Weighted cluster bounds for the two-orbital Kanamori model on the two-leg ladder with flux π at n = 2

Spin-½ electrons move on an infinite one-dimensional lattice with sites A and B in each cell. Each site i also has a second orbital, labelled i′. Each cell's bonds, with the far end's cell offset in brackets, are of two types:
  α: A–A(1), with t = 1, t′ = 0.5; B–B(1), with t = −1, t′ = −0.5
  β (rungs): A–B, with t = 1, t′ = 0.5
Each site has three bonds.

  H = Σ_bonds [−t T_ij − t′ T_i′j′] + Σ_sites [(U/2) q_i² + (U₂/2) q_i′² + U′ q_i q_i′ − J_H(2 S_i·S_i′ + (1/2) q_i q_i′ − P_ii′)],

with T_ij = Σ_σ (c†_iσ c_jσ + h.c.), q_i = n_i − 1, S_i the spin at i and P_ij = c†_i↑ c†_i↓ c_j↓ c_j↑ + h.c. Here U = 4, U₂ = 4, U′ = 3.2 and J_H = 0.4. There are n = 2 electrons per site, or 4 per cell, and e is the ground-state energy per site. How well do clusters of 2 to 4 sites bound e from below?

Bounds are rounded outwards (lower ones down, upper ones up), and levels are rounded down unless marked “about”. Unless stated otherwise, gaps and percentages come from the printed numbers.

Single bonds. Sharing each site's terms equally among its bonds writes H as a sum of two-site operators h.
  α, 2 per cell: h = −T_12 − 0.5 T_1′2′ + (2/3)(q_1² + q_1′² + q_2² + q_2′²) + (q_1 q_1′ + q_2 q_2′) − (4/15)(S_1·S_1′ + S_2·S_2′) + (2/15)(P_11′ + P_22′). With N = 0 to 8 electrons the lowest levels are 14/3, 2, −0.1112, −1.3718, −2.0693, −1.3718, −0.1112, 2 and 14/3.
  β, 1 per cell: the same h as α.
The minima add, so e ≥ [2 × (−2.0693) − 2.0693]/2 ≥ −3.1040.

Upper bounds come from trial states. Uncorrelated sites, filled at random so as to minimize just the on-site terms, have energy −0.2. A Hartree–Fock state in a doubled cell (local spins up to 0.46 per orbital, hardly any net spin) gives e ≤ −1.0216. Matrix-product states of bond dimension 16, 40 and 100 give e ≤ −0.9935, −1.1293 and −1.1965. A gap is the distance from a lower bound to −1.1965, relative to the energy −0.2 + 1.1965 = 0.9965 gained over the uncorrelated sites.

Anderson's clusters. Averaging a ground state over the lattice's symmetries keeps its energy and gives equivalent terms equal means. All sites are equivalent. Symmetries may change signs of c, so within a type a hopping on a bond of opposite t counts with a minus sign. So if a cluster operator h has the same total coefficient, for each type of term, as one cell of H, then 2e = ⟨h⟩, which is at least the lowest level λ of h over all sectors of particle number and Sᶻ. Particle–hole symmetry makes a chemical potential unnecessary. A cluster's means refer to the lowest state of h, or to a mixture if there are several. The table gives the lower bound on e when each total is shared equally, and when the shares are optimized. Sites are named by position, so B1 is site B of cell 1.
row | sites | shape | bonds | largest sector | equal weights | optimized | gap | seconds
(a) | A0 B0 A1 | path | 1α 1β | 400 | −2.3263 | −2.0404 | 85% | 0.7
(b) | A0 B0 A1 B1 | 4-ring | 2α 2β | 4900 | −2.0174 | −2.0174 | 82% | 8
(c) | A0 A1 B1 A2 | star | 2α 1β | 4900 | −1.7210 | −1.4228 | 23% | 27
At equal size, optimized (c) beats (b) despite having fewer bonds.

Number the sites as listed, from 1. Row (a) has bonds α 13, β 12. In its certificate, h is the sum over rows of the coefficient times the average of the operators.
operators | equal share | mean at equal shares (uncertified) | optimized coefficient, rounded
q_i², total 4:
  q_1² | 1/3 | 0.39 | 2.86
  q_2² | 1/3 | 0.08 | −0.04
  q_3² | 1/3 | 0.37 | 1.18
q_i′², total 4:
  q_1′² | 1/3 | 0.30 | 2.86
  q_2′² | 1/3 | 0.04 | −0.02
  q_3′² | 1/3 | 0.28 | 1.16
q_i q_i′, total 6:
  q_1 q_1′ | 1/3 | −0.09 | 4.04
  q_2 q_2′ | 1/3 | −0.004 | −0.02
  q_3 q_3′ | 1/3 | −0.09 | 1.98
S_i·S_i′, total −1.6:
  S_1·S_1′ | 1/3 | 0.03 | −1.43
  S_2·S_2′ | 1/3 | 0.22 | 0.03
  S_3·S_3′ | 1/3 | 0.04 | −0.2
P_ii′, total 0.8:
  P_11′ | 1/3 | −0.02 | 0.62
  P_22′ | 1/3 | −0.001 | −0.01
  P_33′ | 1/3 | −0.02 | 0.19
The terms that leave no choice add −2 T_13 − T_1′3′ − T_12 − 0.5 T_1′2′.
With 0, 1, 2, … electrons the lowest levels are about 14.00, 6.13, 1.06, −2.40, −4.080, −4.082, −4.085, −4.082, −4.080, −2.40, 1.06, 6.13, 14.00. The proved minimum gives e ≥ −4.0846/2 = −2.0423. A separate certificate, not shown, has less rounded coefficients, and its own minimum over all particle numbers gives −2.0404. Equal weights let ⟨q_1²⟩ exceed ⟨q_2²⟩ by 0.31, and the optimum brings both to about 0.35.

Reweighting (a) gains 0.2859, or 25% of its gap at equal weights. By the unrounded bounds of separate runs, reweighting only q_i² with q_i′² gives 31% of that gain, only S_i·S_i′ gives 17%, only q_i q_i′ gives 7% and only P_ii′ gives 1%. Reweighting all but q_i² with q_i′² gives 25%, all but S_i·S_i′ gives 91%, all but q_i q_i′ gives 52% and all but P_ii′ gives 95%.

The gap 0.8439 of (a) splits among the terms of H by the difference of their uncertified means (each T as on the first bond of its type):
term | coefficient per site | mean in the bound | in the best trial state | part of the gap
T_ij on α bonds | −1 | 1.631 | 0.810 | 0.821
T_i′j′ on α bonds | −0.5 | 1.464 | 0.526 | 0.469
T_ij on β bonds | −0.5 | 0.786 | 1.189 | −0.202
T_i′j′ on β bonds | −0.25 | 0.635 | 1.015 | −0.095
q_i² | 2 | 0.346 | 0.311 | −0.070
q_i′² | 2 | 0.244 | 0.174 | −0.140
q_i q_i′ | 3 | −0.084 | −0.057 | 0.081
S_i·S_i′ | −0.8 | 0.057 | 0.085 | −0.022
P_ii′ | 0.4 | −0.024 | −0.018 | 0.002

Result: −1.4228 ≤ e ≤ −1.1965, a gap of 23%. The lower bound comes from row (c), by a separate certificate that is not shown. The best mean-field energy found, −1.0216, is too high by 0.1749 to 0.4012.